Sums of squares for the gap of a 5-state chain with a matrix-product ground state

On an infinite chain with the states |0⟩, |1⟩, |2⟩, |3⟩, |4⟩, Ω has amplitudes ⋯A(s₁)A(s₂)⋯, where
A(0) = [[0,0,0], [0,0,0], [0,0,1]]
A(1) = [[0,2,0], [0,0,1], [0,0,0]]
A(2) = [[2,0,2], [0,0,0], [0,0,0]]
A(3) = [[0,0,0], [2,0,−1], [0,−1,0]]
A(4) = [[1,0,−1], [0,1,0], [1,0,−2]]
In H = Σhᵢ, each h projects 2 adjacent sites on the kernel of their density matrix in Ω. Bound the bulk gap Δ.

All bounds are rounded outwards (lower ones down, upper ones up). The percentage width comes from the printed bounds.

The entries of A(s₁)A(s₂) give the 2-site states that occur in Ω:
(1,1): 4|13⟩ + 4|22⟩ + 4|24⟩ + 2|42⟩
(1,2): 2|14⟩ + 4|21⟩ − 2|23⟩ + 2|41⟩ + |43⟩
(1,3): 2|11⟩ − 2|13⟩ + 2|20⟩ + 4|22⟩ − 6|24⟩ − |40⟩ + 2|42⟩ + |44⟩
(2,1): |14⟩ + 4|32⟩ + |34⟩ + 2|43⟩
(2,2): −|13⟩ + 4|31⟩ + |33⟩ + |44⟩
(2,3): |10⟩ − 2|14⟩ − |30⟩ + 4|32⟩ + |41⟩ − |43⟩
(3,1): |04⟩ − 2|33⟩ + 2|42⟩ − |44⟩
(3,2): −|03⟩ − |34⟩ + 2|41⟩ + 2|43⟩
(3,3): |00⟩ − 2|04⟩ − |31⟩ + |33⟩ − 2|40⟩ + 2|42⟩ + 3|44⟩
They span 9 of 25 dimensions. Products of length 2 span all 3×3 matrices and 3 sites have exactly 9 zero-energy states. So on any longer stretch those differ only by their end indices, and Ω is the infinite chain's only one. The range of h, split into the parts P that it does not mix, is the orthogonal complement, spanned by these vectors:
P₁: |01⟩
P₂: |02⟩
P₃: |12⟩
P₄: |11⟩ − |20⟩; |00⟩ + |04⟩ − |11⟩ + |13⟩ − |20⟩ − |24⟩ + |40⟩ + |44⟩; 2|00⟩ + |04⟩ + |33⟩ − |40⟩ − |44⟩; |00⟩ + |04⟩ + |11⟩ + |13⟩ + 2|20⟩ − |22⟩ + |40⟩ + |44⟩; |00⟩ − 2|04⟩ − |11⟩ − |13⟩ − |20⟩ + |22⟩ − |33⟩ + 2|40⟩; |04⟩ − 3|13⟩ + |20⟩ + |22⟩ + 2|24⟩ − |31⟩ + |40⟩ + |44⟩; |00⟩ − |13⟩ + |20⟩ + |22⟩ + |24⟩ − 3|33⟩ − 2|42⟩ + 2|44⟩
P₅: |10⟩ + |30⟩; |21⟩ + 2|23⟩; |03⟩ + |10⟩ + |14⟩ + |23⟩ − |30⟩ − |34⟩; 2|03⟩ − |10⟩ + |23⟩ + |41⟩; 2|10⟩ − 2|14⟩ + |21⟩ − |30⟩ − |32⟩ + 2|34⟩ − |41⟩ + 2|43⟩; 2|03⟩ − 2|14⟩ + |21⟩ − |23⟩ − 2|34⟩ − 2|41⟩ + 2|43⟩

The transfer map E(X) = ΣA(s)XA(s)ᵀ is [[5,3,4,3,5], [1,−2,0,−1,2], [4,−2,1,−2,2], [1,−1,0,−2,2], [1,−2,1,−2,5]] on X₁₁,X₁₃,X₂₂,X₃₁,X₃₃ and [[1,0,2,−1], [0,1,−1,2], [−2,1,−2,1], [1,−2,1,−2]] on X₁₂,X₂₁,X₂₃,X₃₂. From (x + 4)(x + 1)x²(x − 1)(x − 2)(x − 9)(x² + 2x + 6) = 0 its top eigenvalue is λ = 9, with left eigenvector L = [[54,0,−6], [0,37,0], [−6,0,80]] and right R = [[8,0,1], [0,4,0], [1,0,2]]. The next in modulus is −4, so the correlation length is 1.23.

One site has density matrix [[80,0,−18,0,−117], [0,469,0,24,0], [−18,0,1296,0,306], [0,24,0,715,0], [−117,0,306,0,716]]/3276. A single mode Σₓe^(ikx)(Oₓ − ⟨O⟩)Ω is orthogonal to Ω, so Δ is at most its energy f/S, where f and S are the Fourier sums over all x of ⟨O₀†HOₓ⟩ and of the connected Cₓ = ⟨O₀†Oₓ⟩. Cₓ and S come from unrounded values. The 9 best distinct bounds from the |s⟩⟨t|, with k the best multiple of π/2 or π/3 for each O:
O | ⟨O⟩ | C₀, C₁, C₂ | f | k | S | Δ ≤
|1⟩⟨1| | 67/468 | 0.123, −0.0132, 0.00762 | 0.1238 + 0.001823 cos k | π | 0.1712 | 0.713
|2⟩⟨0| | −1/182 | 0.0244, −1/33124, 0.000377 | 0.01971 − 0.0001181 cos k | π | 0.02546 | 0.779
|2⟩⟨2| | 36/91 | 0.239, 160/8281, −16/74529 | 0.1556 + 0.06419 cos k | π | 756/3575 | 0.433
|2⟩⟨4| | 17/182 | 0.210, 0.0206, 0.00443 | 0.187 + 0.00774 cos k | 0 | 0.263 | 0.741
|3⟩⟨3| | 55/252 | 0.171, −0.00442, −0.00161 | 0.1563 + 0.03598 cos k | π | 0.1877 | 0.642
|4⟩⟨0| | −1/28 | 0.0231, 0.00656, 0.00180 | 0.02054 + 0.002989 cos k | 0 | 0.04112 | 0.573
|4⟩⟨2| | 17/182 | 0.387, 0.0206, 0.00443 | 0.354 + 0.00351 cos k | 0 | 0.440 | 0.813
|4⟩⟨3| | 0 | 55/252, −61/58968, −43/6552 | 0.171 − 0.00392 cos k | π/2 | 0.231 | 0.741
|4⟩⟨4| | 179/819 | 0.171, −0.0173, 0.0130 | 0.128 − 0.00177 cos k | π | 0.250 | 0.520
Optimizing a plane wave of one tensor B that replaces the A's on 1, 2, 3 sites (36, 180, 900 parameters, 8 s) gives Δ ≤ 0.101, 0.0903, 0.0892 at k = π.

Lower bounds. Let εₘ be the least nonzero level of m consecutive terms with open ends. Terms more than 1 apart commute, so their products are ≥ 0, and ‖h‖ ≤ 1. Squaring the block and adding its translates, as Knabe did, then gives Δ ≥ (mεₘ − 1)/(m − 1), which no length below makes positive. More flexibly, a semidefinite program makes Σᵢⱼhᵢhⱼ/(m − |i − j|) − γΣhᵢ/m + Y⊗1 − 1⊗Y ≥ 0 on the block, where Y acts on the excited states of m − 1 terms, within each class of strings that they connect. Over all translates Y cancels and only distant products are missing, so H² ≥ γH and Δ ≥ γ.
m | largest matrix | εₘ ≥ | unknowns in Y | γ | seconds
2 | 63 | 0.0430 | 52 | fails (≈ −0.53) | 0.1
3 | 313 | 0.0634 | 3365 | 0.0625 | 16

What mattered at m = 3. Each version of that inequality is limited by a worst block state (uncertified), whose products at distance 0, 1, … add up to about the best γ, in units of its energy. With Y = 0 it has 30, 52, 18% of its energy on successive terms, whereas Y forces equal shares.
version | % of its energy in the leading parts of h | products by distance | γ
Y = 0 | P₅: 44, P₄: 27, P₂: 20, P₃: 6, the rest: 3 | 1.000, −1.415, 0.042 | none
no products beyond distance 1 | P₅: 48, P₄: 40, P₁: 4, P₃: 4, the rest: 4 | 1.000, −1.190 | none
full | P₄: 42, P₅: 35, P₂: 14, P₁: 5, the rest: 4 | 1.0000, −0.9964, 0.0589 | 0.0625
The best trial state puts 5, 21, 2, 48, 24% of its energy in P₁, P₂, P₃, P₄, P₅.

So 0.0625 ≤ Δ ≤ 0.0892, a width of 30% of the upper bound. A ring of 6 sites has gap 0.0895 (uncertified), but these bounds are for the infinite chain.